The vorticity at which a superconducting ring nucleates in a non-uniform field

The linearized Ginzburg–Landau operator H = (−i∇ − A)² + 4r² acts on the continuum ring 1/2 < r < 1, with ψ = 0 at r = 1/2 and ∂ψ/∂r = 0 at r = 1. The field is B = 8r², in the hole too, so A_φ = 2r³. Which angular factor e^(imφ) has the lowest level E, and what is E?

Bounds are rounded outwards (lower ones down, upper ones up). Gaps come from the printed numbers.

The enclosed flux is Φ = 2r⁴ quanta, and sector m has the potential (m − Φ)²/r² + 4r². Since 0.125 ≤ Φ ≤ 2, any m < 0 or m > 2 has a higher potential everywhere than the nearer of those two, and can't be lowest. Put r = 1/2 + ½x and call the radial function f(x). For f > 0 obeying the boundary conditions, a sector's lowest level lies within the range of Hf/f (Barta). When its numerator and denominator are expanded in x^j(1 − x)^(n − j), with n the larger degree, Hf/f is a weighted mean of the ratios of their coefficients. Numerical solutions suggest separating the sectors at 11.5.

m = 1: Hf = [−(64 + 128x + 64x²)f″ − (64 + 64x)f′ + (65 + 8x + 28x² + 56x³ + 70x⁴ + 56x⁵ + 28x⁶ + 8x⁷ + x⁸)f]/(16 + 32x + 16x²), with f′(1) = 0.
  f = x(8 − 4x + x² − 2x³ + x⁴), f′ = 8 − 8x + 3x² − 8x³ + 5x⁴,
  Hf/f = (1160 + 1404x + 1985x² − 618x³ − 1187x⁴ + 176x⁵ − 14x⁶ − 76x⁷ − 38x⁸ + 4x⁹ + 13x¹⁰ + 6x¹¹ + x¹²)/(128 + 192x + 16x² − 64x³ − 32x⁴ + 16x⁶).
The ratios are 1160/128 ≈ 9.06, 15324/1728 ≈ 8.87, 93989/10576 ≈ 8.89, 351652/38816 ≈ 9.06, 888436/95152 ≈ 9.34, 1588672/164096 ≈ 9.68, 2053408/204080 ≈ 10.06, 1926784/184352 ≈ 10.45, 1298944/120016 ≈ 10.82, 611648/54912 ≈ 11.14, 190144/16768 ≈ 11.34, 34816/3072 ≈ 11.33, 2816/256 ≈ 11.00, all below 11.5.

m = 0: Hf = [−(64 + 64x)f″ − 64f′ + (17 + 55x + 69x² + 51x³ + 35x⁴ + 21x⁵ + 7x⁶ + x⁷)f]/(16 + 16x).
  f = x(20 − 10x − 4x² + 3x³), f′ = 20 − 20x − 12x² + 12x³,
  Hf/f = (4436 + 930x − 2310x² + 161x³ + 79x⁴ + 73x⁵ − 57x⁶ − 29x⁷ + 25x⁸ + 17x⁹ + 3x¹⁰)/(320 + 160x − 224x² − 16x³ + 48x⁴).
The ratios are 4436/320 ≈ 13.86, 45290/3360 ≈ 13.48, 205680/15616 ≈ 13.17, 547481/42352 ≈ 12.93, 946206/74304 ≈ 12.73, 1109620/88208 ≈ 12.58, 894168/71840 ≈ 12.45, 488768/39696 ≈ 12.31, 173312/14272 ≈ 12.14, 35968/3024 ≈ 11.89, 3328/288 ≈ 11.56, all above 11.5.

m = 2: Hf = [−(64 + 128x + 64x²)f″ − (64 + 64x)f′ + (241 − 56x − 68x² − 8x³ + 54x⁴ + 56x⁵ + 28x⁶ + 8x⁷ + x⁸)f]/(16 + 32x + 16x²).
  f = x(26 − 13x + 12x² − 23x³ + 16x⁴ − 4x⁵), f′ = 26 − 26x + 36x² − 92x³ + 80x⁴ − 24x⁵,
  Hf/f = (4986 + 4883x + 15676x² − 20387x³ − 2868x⁴ + 9578x⁵ − 32x⁶ − 582x⁷ − 134x⁸ + 119x⁹ + 52x¹⁰ − 7x¹¹ − 16x¹² − 4x¹³)/(416 + 624x + 192x² − 192x³ − 288x⁴ + 80x⁵ + 128x⁶ − 64x⁷).
The ratios are 4986/416 ≈ 11.99, 69701/6032 ≈ 11.56, 463180/40128 ≈ 11.54, 1900323/162080 ≈ 11.72, 5294692/443072 ≈ 11.95, 10486958/864800 ≈ 12.13, 15123296/1238784 ≈ 12.21, 16055376/1317696 ≈ 12.18, 12559808/1040416 ≈ 12.07, 7172576/602192 ≈ 11.91, 2922240/248384 ≈ 11.77, 811008/69152 ≈ 11.73, 139008/11648 ≈ 11.93, 11264/896 ≈ 12.57, all above 11.5.

So the ground state has m = 1. Polynomials fitted to flatten Hf/f about the numerical energies, checked exactly, for it and for m = 2, which lies about 1.30 higher:
degree | E ≥ | E ≤ | m = 2 level ≥ | ≤ | E's gap/splitting | seconds
3 | 9.5 | 13.0 | 11 | 24 | 2.7 | 0.008
4 | 9.8 | 12.6 | 9.6 | 16.7 | 2.2 | 0.01
6 | 10.67 | 10.79 | 11.83 | 12.25 | 0.092 | 0.02
8 | 10.7229 | 10.7298 | 12.013 | 12.041 | 0.0053 | 0.03
11 | 10.726233 | 10.726293 | 12.02663 | 12.02695 | 4.6e-5 | 0.03
15 | 10.726262684 | 10.726262775 | 12.02678660 | 12.02678721 | 7.0e-8 | 0.06

The candidate sectors' lowest levels are about 12.242 (m = 0), 10.726 (m = 1) and 12.027 (m = 2).

The lowest sector as B is scaled:
factor | m | lower | upper
0.3 | 0 | 10.5471 | 10.5472
0.55 | 1 | 10.7498 | 10.7499
0.85 | 1 | 10.6499 | 10.6500
1 | 1 | 10.7262 | 10.7263
1.1 | 1 | 10.8235 | 10.8236
So E is lower at factor 0.85 than at 0.55, although the field is stronger.